Exactly solvable pieces for the spin-1/2 Heisenberg model on the stacked breathing kagome lattice, J = (1, 1/2, 3/4)

Spins 1/2 sit on the infinite stacked breathing kagome lattice (identical layers directly above each other). Its 3D cell has three sites (A1 to A3), and A2(1,−1,0) is A2 shifted by (1,−1,0) cells. Each cell's nine bonds form three symmetry classes:
class 1, J₁ = 1: A1–A2, A1–A3, A2–A3 (in a layer, making triangles)
class 2, J₂ = 1/2: A1–A2(1,−1,0), A1–A3(0,−1,0), A2–A3(−1,0,0) (in a layer, making triangles)
class 3, J₃ = 3/4: A1–A1(0,0,1), A2–A2(0,0,1), A3–A3(0,0,1) (between layers, making chains)
H = Σ J Sᵢ·Sⱼ counts each bond once, with ħ = 1. Bound the ground-state energy per site, e.

Decimal bounds are rounded outwards (lower ones down, upper ones up). Gaps and percentages come from the printed numbers.

Let cₖ be the mean of ⟨S·S⟩ over class k. The classes have 1, 1 and 1 bonds per site, so e = c₁ + (1/2)c₂ + (3/4)c₃. An operator inequality on a small piece, averaged over its symmetry copies, constrains c₁, c₂ and c₃ in any state. Minimizing e under such constraints gives a lower bound. A piece's sites are numbered as listed, and a sum of spins shares its letter with its quantum number.

Single bonds allow −3/4 ≤ c₁, c₂, c₃ ≤ 1/4, so e ≥ −27/16, with the optimum c = (−3/4, −3/4, −3/4).

Stars.
(a) On the four-arm star {A1, A2, A3, A1(0,0,1), A1(0,0,−1)}, K = S₂+S₃+S₄+S₅ and T = S₁+K give S₁·K = (1/2)T(T+1) − (1/2)K(K+1) − 3/8, with minimum −3/2 at (K, T) = (2, 3/2) (next −1 at (1, 1/2), then 0 at (0, 1/2)). Its bonds 1–2, 1–3 (class 1) and 1–4, 1–5 (class 3) give 2c₁ + 2c₃ ≥ −3/2, which the last optimum's −3 violates.
(b) The four-arm star {A1, A2, A3, A3(0,−1,0), A2(1,−1,0)} has the levels of (a). Its bonds 1–2, 1–3 (class 1) and 1–4, 1–5 (class 2) give 2c₁ + 2c₂ ≥ −3/2, which the last optimum's −3 violates.
(c) On the six-arm star {A1, A2, A3, A1(0,0,1), A1(0,0,−1), A3(0,−1,0), A2(1,−1,0)}, K = S₂+…+S₇ and T = S₁+K give S₁·K = (1/2)T(T+1) − (1/2)K(K+1) − 3/8, with minimum −2 at (K, T) = (3, 5/2) (next −3/2 at (2, 3/2), then −1 at (1, 1/2)). Its bonds 1–2, 1–3 (class 1), 1–6, 1–7 (class 2) and 1–4, 1–5 (class 3) give 2c₁ + 2c₂ + 2c₃ ≥ −2, which the last optimum's −9/2 violates.
By (a), (b) and (c), e = (1/4)(2c₁ + 2c₃) + (1/8)(2c₁ + 2c₂) + (1/8)(2c₁ + 2c₂ + 2c₃) ≥ −3/8 − 3/16 − 1/4 = −13/16, now at c = (−1/2, −1/4, −1/4).

Simplices.
(d) On the triangle {A1, A2, A3}, T = S₁+S₂+S₃ gives S₁·S₂ + S₁·S₃ + S₂·S₃ = (1/2)T(T+1) − 9/8, with minimum −3/4 at T = 1/2 (next 3/4 at 3/2). Its three bonds of class 1 give 3c₁ ≥ −3/4, which the last optimum's −3/2 violates.
By (a), (c) and (d), e = (1/8)(2c₁ + 2c₃) + (1/4)(2c₁ + 2c₂ + 2c₃) + (1/12)(3c₁) ≥ −3/16 − 1/2 − 1/16 = −3/4, now at c = (−1/4, −1/4, −1/2).

Complete multipartite pieces gain nothing, as c = (−1/4, −1/4, −1/2) still satisfies both inequalities kept for these pieces: 2c₁ + 2c₃ ≥ −2, from equal weights on the square {A1, A2(0,0,1), A2, A1(0,0,1)} (opposite corners first); and 2c₂ + 2c₃ ≥ −2, from equal weights on the square {A1, A3(0,−1,1), A1(0,0,1), A3(0,−1,0)} (opposite corners first).

Pieces with weighted inner bonds.
(e) On the 5-site piece {A1, A1(0,0,1), A1(0,0,−1), A2, A3}, K = S₄+S₅, L = S₂+S₃+K and T = S₁+L give 2S₁·L + S₄·S₅ = T(T+1) − L(L+1) + (1/2)K(K+1) − 3/2, with minimum −11/4 at (K, L, T) = (0, 1, 1/2) and (1, 2, 3/2) (next −7/4 at (1, 1, 1/2)). Its bonds 1–4, 1–5, 4–5 (class 1) and 1–2, 1–3 (class 3), counted with their weights, give 5c₁ + 4c₃ ≥ −11/4, which the last optimum's −13/4 violates.
(f) On the 7-site piece {A1, A1(0,0,1), A1(0,0,−1), A2, A3, A3(0,−1,0), A2(1,−1,0)}, K = S₄+S₅, L = S₆+S₇, M = S₂+S₃+K+L and T = S₁+M give 2S₁·M + S₆·S₇ + S₄·S₅ = T(T+1) − M(M+1) + (1/2)L(L+1) + (1/2)K(K+1) − 9/4, with minimum −7/2 at (K, L, M, T) = (0, 0, 1, 1/2), (0, 1, 2, 3/2) and (1, 1, 3, 5/2) (next −5/2 at (0, 1, 1, 1/2) and (1, 1, 2, 3/2)), up to swapping like groups of sites. Its bonds 1–4, 1–5, 4–5 (class 1), 1–6, 1–7, 6–7 (class 2) and 1–2, 1–3 (class 3), counted with their weights, give 5c₁ + 5c₂ + 4c₃ ≥ −7/2, which the last optimum's −9/2 violates.
By (d), (e) and (f), e = (1/48)(3c₁) + (7/80)(5c₁ + 4c₃) + (1/10)(5c₁ + 5c₂ + 4c₃) ≥ −1/64 − 77/320 − 7/20 = −97/160, now at c = (−1/4, −3/20, −3/8).

Trial states give upper bounds.
Point the spins in a plane, with A1 at 0°, A2 at 120°, A3 at 240°, and turn them by 0°, 0° and 180° per cell along the three axes. Then c₁ = (1/4)cos 120°, c₂ = (1/4)cos 120° and c₃ = (1/4)cos 180°, so e ≤ −3/8 = −0.375.
Put A3 down and A1 and A2 up, reversing with each step along the third axis. Then 2 of 3, 2 of 3 and 3 of 3 bonds are antiparallel, so c = (−1/12, −1/12, −1/4) and e ≤ −5/16 = −0.3125.
On each antiparallel bond of class 1 or 3, with i up and j down, now apply exp(−2iθ SˣᵢSʸⱼ), and write s = sin θ, u = cos θ. These gates commute, and a partner of spin S shortens a site's mean spin by u^(2S). Summing 2S over a site's partners gives m = 3 (A1, A2) and 4 (A3). With g = uᵐ⁻¹, a gated bond's ⟨S·S⟩ is multiplied by gᵢgⱼ + s(gᵢ + gⱼ), and any other's by u^(2S) for each partner that its ends don't share:
  c₁ = (1/12)u⁴ − (1/6)u⁵ − (1/6)su² − (1/6)su³
  c₂ = (1/12)u⁶ − (1/6)u⁷
  c₃ = −(1/6)u⁴ − (1/12)u⁶ − (1/3)su² − (1/6)su³
At s = 0.32, c ≈ (−0.15331, −0.05393, −0.33565) and e ≤ −0.4320.
Or isolate the bond {A1, A1(0,0,1)} and the bonds {A2, A3} and {A2(0,0,1), A3(0,0,1)}, repeated by (1,0,0), (0,1,0) and (0,0,2). Rotation-averaged ground states make all other bonds vanish. So e ≤ (−9/16 − 2 × 3/4)/6 = −11/32 = −0.34375.

Each row keeps the pieces above it, except in the last column. Gaps run from the exact fractions above to the −0.4320 of the gated state, relative to its magnitude.
pieces added | inequalities kept for these pieces (the strongest for each left side) | e ≥ | gap | e ≥ from these and single bonds
single bonds | 6 | −1.6875 | 291% | −1.6875
stars | 16 | −0.8125 | 88% | −0.8125
simplices | 2 | −0.7500 | 74% | −0.9375
complete multipartite pieces | 2 | −0.7500 | 74% | −1.3125
pieces with weighted inner bonds | 30 | −0.6063 | 40% | −0.6125
The last column also rests on:
  3c₂ ≥ −3/4, from equal weights on the triangle {A1, A3(0,−1,0), A2(1,−1,0)}
  3c₁ + 3c₂ ≥ −3/2, from weights 1 (1–2, 1–3, 1–4, 1–5, 2–3, 4–5) on the bow tie {A1, A2, A3, A3(0,−1,0), A2(1,−1,0)}
  for simplices, e = (3/4)c₃ + (1/6)(3c₂) + (1/3)(3c₁) ≥ −9/16 − 1/8 − 1/4 = −15/16
  for complete multipartite pieces, e = (1/4)c₁ + (1/2)c₂ + (3/8)(2c₁ + 2c₃) ≥ −3/16 − 3/8 − 3/4 = −21/16
  for pieces with weighted inner bonds, e = (1/48)(3c₁ + 3c₂) + (1/10)(5c₁ + 4c₃) + (7/80)(5c₁ + 5c₂ + 4c₃) ≥ −1/32 − 11/40 − 49/160 = −49/80
Of the inequalities kept in all rows together, 40 aren't printed above, as no bound in the table needs them.

So −0.6063 ≤ e ≤ −0.4320. The gated state leaves slack 0.2901 in (d), 0.6409 in (e) and 1.1212 in (f). Multiplied by 1/48, 7/80 and 1/10, that is 3.5%, 32.2% and 64.3% of the gap of 0.1743. With e ≤ −0.4320, single bonds and the lettered inequalities force c₁ ≥ −0.250; −0.543 ≤ c₂ ≤ 0.199; c₃ ≤ 0.091.

Varying J₂ alone also uses:
  3c₂ ≥ −3/4, as above
The bound is then a broken line:
J₂ | optimal c | e ≥
0 to 15/16 | (−1/4, −3/20, −3/8) | −17/32 − (3/20)J₂
15/16 to 2 | (−1/4, −1/4, −1/4) | −7/16 − (1/4)J₂